Bottom of the lowest band, from local energies, in a square lattice with plane group p4

A particle in the infinite continuum has H = −∇² + V, where

V = −5 C₁ + 3 C₂ − 2.5 C₃
C₁ = cos x cos y
C₂ = cos 2x + cos 2y
C₃ = cos(2x + y) + cos(x − 2y)

Lengths are in units of a/2π and energies of (2πħ/a)²/2m, for a square of side a. Reciprocal vectors G = (h, j) have integer entries, and |G|² = h² + j². Bound the least energy E₀, which is measured from V's mean.

Bounds are rounded outwards (lower ones down, upper ones up). Percentages come from the printed numbers.

Term by term V ≥ −(5×1 + 3×2 + 2.5×2) = −16, and subdividing the cell proves V ≥ v = −7.94. To improve on E₀ ≥ −7.94, write H = (∇ + ∇S)†·(∇ + ∇S) + ε, with S real and periodic. Here ε = V + ∇²S − |∇S|² is the local energy of exp(−S). The first term is nonnegative and annihilates exp(−S), so min ε ≤ E₀ ≤ max ε (Barta).

Build S from C₁, C₂ and C₃. Each symmetrized wave C below has −∇²C = tC, so its coefficient in ∇Cᵢ·∇Cⱼ is that in CᵢCⱼ times (tᵢ + tⱼ − t)/2.

wave | t | size at most
C₁ | 2 | 1
C₂ | 4 | 2
C₃ | 5 | 2
C₄ = cos x + cos y | 1 | 2
C₅ = cos(2x − y) + cos(x + 2y) | 5 | 2
C₆ = cos 2x cos 2y | 8 | 1
C₇ = cos 3x + cos 3y | 9 | 2
C₈ = cos(3x + y) + cos(x − 3y) | 10 | 2
C₉ = cos(3x − y) + cos(x + 3y) | 10 | 2
C₁₀ = cos(3x + 2y) + cos(2x − 3y) | 13 | 2
C₁₁ = cos(3x − 2y) + cos(2x + 3y) | 13 | 2
C₁₂ = cos 4x + cos 4y | 16 | 2
C₁₃ = cos(4x + y) + cos(x − 4y) | 17 | 2
C₁₄ = cos(4x + 2y) + cos(2x − 4y) | 20 | 2

C₁² = 1/4 + (1/4) C₂ + (1/4) C₆, so |∇C₁|² = 1/2 − (1/2) C₆
C₁C₂ = C₁ + (1/4) C₈ + (1/4) C₉, so ∇C₁·∇C₂ = 2 C₁ − (1/2) C₈ − (1/2) C₉
C₁C₃ = (1/4) C₄ + (1/4) C₅ + (1/4) C₇ + (1/4) C₁₀, so ∇C₁·∇C₃ = (3/4) C₄ + (1/4) C₅ − (1/4) C₇ − (3/4) C₁₀
C₂² = 1 + 2 C₆ + (1/2) C₁₂, so |∇C₂|² = 4 − 2 C₁₂
C₂C₃ = (1/2) C₄ + (1/2) C₅ + (1/2) C₁₁ + (1/2) C₁₃, so ∇C₂·∇C₃ = 2 C₄ + C₅ − C₁₁ − 2 C₁₃
C₃² = 1 + C₉ + (1/2) C₁₄, so |∇C₃|² = 5 − (5/2) C₁₄

For S = s₁C₁ + s₂C₂ + s₃C₃, ε has mean −0.5 s₁² − 4 s₂² − 5 s₃², and its terms include C₁ times −5 − 2 s₁ − 4 s₁s₂, C₂ times 3 − 4 s₂ and C₃ times −2.5 − 5 s₃.

The coefficients −2.5, 0.75 and −0.5 would make ∇²S cancel V. Tuned for a term-by-term estimate, S = −C₁ + 0.5 C₂ gives
ε = −1.5 − C₁ + C₂ − 2.5 C₃ + 0.5 C₆ − 0.5 C₈ − 0.5 C₉ + 0.5 C₁₂.
The waves add up to at most 11.500 in size, so E₀ ≥ −13.00, which is no better than v.

Tuned for the true minimum, S = −0.68 C₁ + 0.38 C₂ − 0.29 C₃ gives
ε = −1.2293 − 2.6064 C₁ + 1.48 C₂ − 1.05 C₃ + 0.145 C₄ + 0.1218 C₅ + 0.2312 C₆ + 0.0986 C₇ − 0.2584 C₈ − 0.2584 C₉ + 0.2958 C₁₀ − 0.2204 C₁₁ + 0.2888 C₁₂ − 0.4408 C₁₃ + 0.21025 C₁₄.
At (π/2, π/2), ε ≈ −3.80, and subdivision proves −3.90 ≤ ε ≤ 6.7 everywhere.

Since min ε is concave in S, it can be maximized numerically, and then proved by subdivision. The listed waves join S in order of their terms' sizes in the last ε above. The shortfall is measured from the upper end of −2.9551 ≤ E₀ ≤ −2.9550, which Ritz's method and a Schur complement give in 448 fully symmetric functions (the ground state is positive, so it has that symmetry).

waves in S | rounded coefficients of C₁, C₂, C₃ | E₀ ≥ | relative shortfall | time
C₁, C₂ and C₃ | −0.68, 0.38, −0.29 | −3.90 | 32% | 36 ms
+ C₁₀, C₁₃ | −0.66, 0.42, −0.35 | −3.69 | 25% | 42 ms
+ C₈, C₉, C₁₂ | −0.64, 0.49, −0.28 | −3.58 | 21% | 69 ms
+ C₄, C₅, C₆, C₇, C₁₁, C₁₄ | −0.61, 0.52, −0.36 | −3.19 | 8.0% | 0.2 s
+ 14 more from the previous row's ε | −0.68, 0.57, −0.39 | −3.033 | 2.6% | 0.6 s

Second-order perturbation theory gives −5²×(1/4)/2 − 3²×1/4 − 2.5²×1/5 ≈ −6.625, which is provably too low, by about 124% of |E₀|.

Scale V by λ, and compare the first row's bound and relative shortfall with those of the Schur complement on the 6 functions of least t, which lowers λV among the rest to a floor proved afresh for each λ. Barta's bounds use the unrounded coefficients.

λ | E₀ at most | floor of λV | rounded coefficients in S | Barta | Schur
0.25 | −0.3019 | −1.99 | −0.33, 0.15, −0.11 | −0.489 (62%) | −0.3041 (0.73%)
1 | −2.9550 | −7.94 | −0.68, 0.38, −0.29 | −3.90 (32%) | −3.64 (23%)
4 | −20.5 | −31.8 | −1.3, 0.86, −0.69 | −22.4 (9.3%) | −32.0 (56%)
16 | −103.9 | −127 | −2.7, 1.8, −1.5 | −107.0 (3.0%) | −153 (47%)

Barta's bound is the higher only at λ = 4 and 16.